Band bottom of a rectangular array of quantum dots with plane group p2mg

A particle in the infinite continuum has H = −∇²/(4π²) + V. The cell is spanned by perpendicular vectors of lengths 1 and 0.8. With centres in fractional coordinates, V = −12 in discs of radius 0.14 centred at (0, 0) and (1/2, 0); V = −6 in discs of radius 0.1 centred at (1/4, 1/4) and (3/4, 3/4); and V = 0 elsewhere. Bound its least energy E₀.

Bounds are rounded outwards (lower ones down, upper ones up), and each term in a sum's upper bound is rounded up. Percentage widths come from the printed numbers.

The discs fill f = 2×π×0.14²/0.8 ≈ 0.15394 and 2×π×0.1²/0.8 ≈ 0.07854 of the cell. So ⟨V⟩ ≈ −2.3185, its variance is σ² ≈ 19.619, and −12 ≤ E₀ ≤ −2.31. Wave vectors are listed in the reciprocal basis, so exp(2πi G·r) is periodic for integers G = (h, j), and |G|² = h² + 1.5625j². The ground state is periodic, and every wave but the constant has kinetic energy t = |G|² ≥ 1. Temple's bound fails, since 1 − 12 doesn't exceed ⟨V⟩. Capping all those t at 1 lowers H to 1 + V minus the projector on the constant. So E is a lower bound if 1 + V − E is positive, with harmonic mean at least 1. At E = −11.17 that mean is 1/(0.15394/0.17 + 0.07854/6.17 + 0.76752/12.17) ≈ 1.019.

The Fourier coefficients are V(G) = Σ V f F S, where F = 2J₁(x)/x at x = 2π|G| × radius, and S is the mean of exp(−2πi G·r) over the centres. Let w sum |V(G)|² over a set of equivalent G, so that by Parseval the w total σ². Among the first shells, it vanishes for (1, 0), (1, 2) and (3, 0). Off the constant, H ≥ t − 12, so by the Schur complement any E below −11 with Σ w/(t − 12 − E) ≤ ⟨V⟩ − E is a lower bound. Try E = −11.24, with F and w calculated from unrounded values:

G | count | t | x | F | S | w | w/(t − 0.76) ≤
(0, 1) | 2 | 1.5625 | 1.10, 0.79 | 0.856, 0.925 | 1, 0 | 5.004 | 6.236
(1, 1) | 4 | 2.5625 | 1.41, 1.01 | 0.772, 0.879 | 0, −1 | 0.686 | 0.381
(2, 0) | 2 | 4 | 1.76, 1.26 | 0.660, 0.815 | 1, −1 | 1.394 | 0.431
(2, 1) | 4 | 5.5625 | 2.07, 1.48 | 0.550, 0.749 | 1, 0 | 4.133 | 0.861
(0, 2) | 2 | 6.25 | 2.20, 1.57 | 0.506, 0.722 | 1, −1 | 0.706 | 0.129

The remaining 7.696, or 39% of σ², has t ≥ 10.25 and adds at most 0.811. The total, 8.849, is under ⟨V⟩ − E ≥ 8.921, so E₀ ≥ −11.24, which is worse than −11.17.

Now keep all waves below t = Λ, and write [g] for a function's matrix in them. Schur's bound subtracts ([V²] − [V]²)/(Λ − 12 − E) from [V]. Capping the kinetic energy at Λ replaces [V] by [1/(Λ + V − E)]⁻¹ − Λ + E, since a positive g is at least [1/g]⁻¹. Either way, E is a lower bound if t plus that matrix has no eigenvalue below E.

waves | Λ | Ritz (upper) | Schur | capped | width/(⟨V⟩ − E₀) | time
1 | 1 | −2.31 | −12.87 | −11.17 | 158% | 5 ms
9 | 4 | −5.74 | −12.73 | −9.42 | 66% | 7 ms
23 | 10.25 | −7.11 | −9.64 | −8.37 | 22% | 7 ms
71 | 29 | −7.87 | −8.09 | −8.05 | 3.2% | 15 ms
199 | 80.6 | −7.923 | −7.964 | −7.961 | 0.68% | 72 ms
603 | 239 | −7.9346 | −7.9418 | −7.9416 | 0.12% | 0.7 s

So −7.9416 ≤ E₀ ≤ −7.9346. The table's percentages take ⟨V⟩ − E₀ as 5.6161. From 71 waves on, the width falls about as Λ^−1.5. The Ritz state has kinetic energy 2.8, and 89% and 0.25% of its weight in the two sets of discs, which fill 15% and 7.9%.

Second-order perturbation theory has Σw/t ≈ 3.203 + 0.268 + 0.349 + 0.743 + 0.113, plus at most 0.751. Its energy, in [−7.75, −6.99], is provably too high.

At other strengths:

V scaled by | ⟨V⟩ | capped, one wave | E₀ from 199 waves
−1 | 2.32 | 0.21 | [0.673, 0.678]
0.25 | −0.58 | −2.22 | [−1.010, −1.006]
1 | −2.32 | −11.17 | [−7.961, −7.923]
4 | −9.27 | −47.16 | [−42.64, −42.45]